An expectation value from energy bounds for a linear rotor in an axial field

(a) A linear rotor has H = L² + V with V = −cos²θ, in units of its rotational constant. E₀ is its lowest energy. Enclose ⟨cos²θ⟩₀, the average in the eigenstate of energy E₀.
(b) As in (a), with V = −2 cos²θ.

Bounds are rounded outwards (lower ones down, upper ones up). Gaps and percentages come from the rounded numbers as printed.

(a) The ground state has no node, so work among functions of θ alone. Here ∇²ψ = ψ″ + ψ′ cot θ, with weight sin θ. With c = cos θ ∈ [−1, 1], V = −c².

If H + λO ≥ e, then E₀ + λ⟨O⟩₀ ≥ e. With an upper bound on E₀, each sign of λ bounds ⟨O⟩₀ from one side. Here O = c². Take ψ = 1 + 3c²/16 + c⁴/80, so that ψ′ = (−c³/20 − 3c/8) sin θ. Averaging over the normalized measure, ⟨cⁿ⁺²⟩/⟨cⁿ⟩ = (n + 1)/(n + 3) and odd moments vanish, so ⟨c²⟩ = 1/3, ⟨c⁴⟩ = 1/5, ⟨c⁶⟩ = 1/7, ⟨c⁸⟩ = 1/9 and ⟨c¹⁰⟩ = 1/11. Then
  norm = ⟨c⁸/6400 + 3c⁶/640 + 77c⁴/1280 + 3c²/8 + 1⟩ = 1/57600 + 3/4480 + 77/6400 + 1/8 + 1 = 57341/50400
  kinetic = ⟨−c⁸/400 − 7c⁶/200 − 33c⁴/320 + 9c²/64⟩ = −1/3600 − 1/200 − 33/1600 + 3/64 = 151/7200
  potential = ⟨−c¹⁰/6400 − 3c⁸/640 − 77c⁶/1280 − 3c⁴/8 − c²⟩ = −1/70400 − 1/1920 − 11/1280 − 3/40 − 1/3 = −11021/26400
and E₀ ≤ (151/7200 − 11021/26400)/(57341/50400) < −0.3484. That decimal is used below.

For real W(θ), integrating ‖ψ′ + Wψ‖² by parts gives H = A†A + U, with A = d/dθ + W and U = V + div W − W², where div W = W′ + W cot θ. As A†A ≥ 0, H ≥ inf U, and a number lies under U if the difference can be written with no negative term.

With λ = 1/8, V becomes −7c²/8. For W = (3c/10) sin θ,
  div W = 9c²/10 − 3/10 and W² = 9c²/100 − 9c⁴/100
  U = 9c⁴/100 − 13c²/200 − 3/10
  U + 5/16 = 9c⁴/100 − 13c²/200 + 1/80 = (9/100)(c² − 13/36)² + 11/14400 ≥ 0
so H + (1/8)O ≥ −5/16 > −0.313. Hence ⟨O⟩₀ ≥ (−5/16 + 0.3484)/(1/8) = 359/1250 > 0.287.

With λ = −1/8, V becomes −9c²/8. For W = (3c/8) sin θ,
  div W = 9c²/8 − 3/8 and W² = 9c²/64 − 9c⁴/64
  U = 9c⁴/64 − 9c²/64 − 3/8
  U + 105/256 = 9c⁴/64 − 9c²/64 + 9/256 = (9/64)(c² − 1/2)² ≥ 0
so H − (1/8)O ≥ −105/256 > −0.411. Hence ⟨O⟩₀ ≤ (−105/256 + 0.3484)/(−1/8) = 9881/20000 < 0.495.

So 0.287 ≤ ⟨cos²θ⟩₀ ≤ 0.495, a gap of 68% of the observable's standard deviation (0.307). Numerically (uncertified) ⟨cos²θ⟩₀ ≈ 0.3643. On the same scale the lower bound misses it by 25%, and the upper by 43%.

(b) With c = cos θ ∈ [−1, 1], V = −2c².

Take ψ = 1 + 7c²/20 + c⁴/20, so that ψ′ = (−c³/5 − 7c/10) sin θ. Averaging over the normalized measure, ⟨cⁿ⁺²⟩/⟨cⁿ⟩ = (n + 1)/(n + 3) and odd moments vanish, so ⟨c²⟩ = 1/3, ⟨c⁴⟩ = 1/5, ⟨c⁶⟩ = 1/7, ⟨c⁸⟩ = 1/9 and ⟨c¹⁰⟩ = 1/11. Then
  norm = ⟨c⁸/400 + 7c⁶/200 + 89c⁴/400 + 7c²/10 + 1⟩ = 1/3600 + 1/200 + 89/2000 + 7/30 + 1 = 2887/2250
  kinetic = ⟨−c⁸/25 − 6c⁶/25 − 21c⁴/100 + 49c²/100⟩ = −1/225 − 6/175 − 21/500 + 49/300 = 1301/15750
  potential = ⟨−c¹⁰/200 − 7c⁸/100 − 89c⁶/200 − 7c⁴/5 − 2c²⟩ = −1/2200 − 7/900 − 89/1400 − 7/25 − 2/3 = −3529/3465
and E₀ ≤ (1301/15750 − 3529/3465)/(2887/2250) < −0.7293. That decimal is used below.

With λ = 1/2, V becomes −3c²/2. For W = (8c/15 − c³/20) sin θ,
  div W = −c⁴/4 + 7c²/4 − 8/15 and W² = −c⁸/400 + 67c⁶/1200 − 76c⁴/225 + 64c²/225
  U = c⁸/400 − 67c⁶/1200 + 79c⁴/900 − 31c²/900 − 8/15
  U + 43/80 = (c² − 1/4)²[(1 − c²)(5/96 − c²/400) + 547/76032] + (5/4752)(c² − 53/80)² ≥ 0
so H + (1/2)O ≥ −43/80 > −0.538. Hence ⟨O⟩₀ ≥ (−43/80 + 0.7293)/(1/2) = 959/2500 > 0.383.

With λ = −1/2, V becomes −5c²/2. For W = (4c/5) sin θ,
  div W = 12c²/5 − 4/5 and W² = 16c²/25 − 16c⁴/25
  U = 16c⁴/25 − 37c²/50 − 4/5
  U + 51/50 = 16c⁴/25 − 37c²/50 + 11/50 = (16/25)(c² − 37/64)² + 39/6400 ≥ 0
so H − (1/2)O ≥ −51/50 = −1.02. Hence ⟨O⟩₀ ≤ (−51/50 + 0.7293)/(−1/2) = 2907/5000 < 0.582.

So 0.383 ≤ ⟨cos²θ⟩₀ ≤ 0.582, a gap of 64% of the observable's standard deviation (0.313). Numerically (uncertified) ⟨cos²θ⟩₀ ≈ 0.3976. On the same scale the lower bound misses it by 4.7%, and the upper by 59%.